Positive kernels for the spin-½ chain with Ising couplings (1/r)(1/2)^(r − 1) and a transverse field

Each site n ∈ ℤ has a spin Sₙ of length ½ (ħ = 1), and

H = Σₙ Σᵣ J(r) SˣₙSˣₙ₊ᵣ + Σₙ [−0.25 Sᶻₙ],

with J(r) = (1/r)(1/2)^(r − 1) for every r ≥ 1. Bound the ground-state energy per site, e, with no cut-off on the range.

Bounds are rounded outwards (lower ones down, upper ones up), and each term of a lower bound, such as the self-energy, is rounded down. Gaps and percentages come from the printed numbers.

For a block of ℓ adjacent spins with total spin T, let Q(ℓ) = (Tˣ)² ≥ 0. Summed over positions, it holds each pair at distance r < ℓ with weight 2(ℓ − r), and each (Sˣₙ)² with weight ℓ. Since J = 1, 1/4, 1/12, 1/32, 1/80, 1/192, … is convex, the numbers a(ℓ) = [J(ℓ − 1) − 2J(ℓ) + J(ℓ + 1)]/2 are positive: a(4) = 1/60, a(5) = 11/1920, a(6) ≈ 0.00216, a(7) ≈ 0.000860, …. Per site, the sum of a(ℓ)Q(ℓ) over ℓ ≥ 4 is ½G(0) (Sˣₙ)² + Σᵣ G(r) SˣₙSˣₙ₊ᵣ, where G equals J for r ≥ 3 and continues inwards along a straight line, G(2) = 13/96, G(1) = 3/16 and G(0) = 23/96. G is called a positive kernel because this operator is nonnegative. Odd blocks have half-integer spin and Q ≥ 1/4, so it is even at least (1/4)[a(5) + a(7) + …] ≥ 0.0016.

Taking that operator out of H leaves J − G = 13/16 at r = 1 and 11/96 at r = 2, the short-range terms, and the self-energy −(23/192) (Sˣₙ)² = −23/768. Apart from that constant, this is the sum of the translates of

K = (13/32) (Sˣ₁Sˣ₂ + Sˣ₂Sˣ₃) + (11/96) Sˣ₁Sˣ₃ − (1/12) (Sᶻ₁ + Sᶻ₂ + Sᶻ₃),

and so at least K's lowest level per site. The sectors of K begin at −0.2100 for even parity of the number of steps down from all spins up and −0.193 for odd. So e ≥ −0.21 − 0.03 + 0.0016 = −0.2384.

A matrix-product state of bond dimension 16, with blocks of over 49 spins bounded piecewise by Cauchy–Schwarz, gives e ≤ −0.22306. It has ⟨Q(4)⟩ = 0.11, ⟨Q(5)⟩ = 0.35, ⟨Q(6)⟩ = 0.16, ⟨Q(7)⟩ = 0.40 and ⟨Q(12)⟩ = 0.31. Its Σ a(ℓ)[⟨Q(ℓ)⟩ − min Q(ℓ)] over 4 ≤ ℓ ≤ 49 is 0.00299, which is 19% of the gap from −0.22306 down to −0.2384.

Using only blocks with ℓ ≥ 6 gives G(0), …, G(4) ≈ 0.0490, 0.0417, 0.0344, 0.0271, 0.01979, so J − G ≈ 0.9583, 0.2156, 0.0562, 0.0115. Sharing each remaining term unevenly among its copies on five spins gives

K = 0.23 Sˣ₁Sˣ₂ + 0.24915 Sˣ₂Sˣ₃ + 0.24915 Sˣ₃Sˣ₄ + 0.23 Sˣ₄Sˣ₅ + 0.15 Sˣ₁Sˣ₃ − 0.0844 Sˣ₂Sˣ₄ + 0.15 Sˣ₃Sˣ₅ + 0.0281 Sˣ₁Sˣ₄ + 0.0281 Sˣ₂Sˣ₅ + 0.0115 Sˣ₁Sˣ₅ − 0.01 Sᶻ₁ − 0.1 Sᶻ₂ − 0.03 Sᶻ₃ − 0.1 Sᶻ₄ − 0.01 Sᶻ₅.

The sectors of K begin at −0.21914 for even parity and −0.218 for odd. So e ≥ −0.2192 − 0.0062 (self-energy) + 0.0002 (odd blocks) − 0.0001 (rounding of the couplings) = −0.2253.

Below, couplings that fit in a cluster are bounded by minimizing over density matrices with equal left and right marginals. The longer ones are each set to their least value, −0.25 J(r), or absorbed in a kernel that equals J at those distances. It is the straight line, or an optimized one that may hold any squares of weighted sums of 25 adjacent spins and reweight the odd blocks. A gap is the distance to −0.22306 as a fraction of |e| ≈ 0.22306.

spins | ΣJ beyond the cluster | bond by bond | gap | straight line | gap | optimized | gap | its time
3 | 0.14 | −0.249 | 12% | −0.2320 | 4.0% | −0.2304 | 3.3% | 0.06 s
4 | 0.053 | −0.244 | 9.4% | −0.2270 | 1.8% | −0.2267 | 1.6% | 0.08 s
5 | 0.022 | −0.2276 | 2.0% | −0.2249 | 0.82% | −0.2245 | 0.65% | 0.08 s
6 | 0.0092 | −0.2268 | 1.7% | −0.22397 | 0.41% | −0.22386 | 0.36% | 0.1 s
7 | 0.0040 | −0.22404 | 0.44% | −0.22353 | 0.21% | −0.22345 | 0.17% | 0.7 s

Altogether −0.22345 ≤ e ≤ −0.22306. The lower bound comes from the table's optimized entry for seven spins, by a separate certificate that is not printed. On seven spins the optimized kernel leaves a gap of 0.00039, 2.5 times smaller than the 0.00098 from bounding far bonds one by one. The kernels there, and the uncertified means of SˣₙSˣₙ₊ᵣ, are:

r | J | straight-line G | optimized G | mean with the optimized G | in the trial state
0 | – | 0.0110 | 0.0044 | – | –
1 | 1.0 | 0.0098 | 0.0020 | −0.218 | −0.221
2 | 0.25 | 0.0085 | 0.0009 | 0.212 | 0.216
3 | 0.083 | 0.0073 | 0.0005 | −0.211 | −0.216
4 | 0.031 | 0.0060 | 0.0004 | 0.211 | 0.215
5 | 0.013 | 0.0047 | 0.0005 | −0.212 | −0.215
6 | 0.0052 | 0.0035 | 0.0010 | 0.218 | 0.215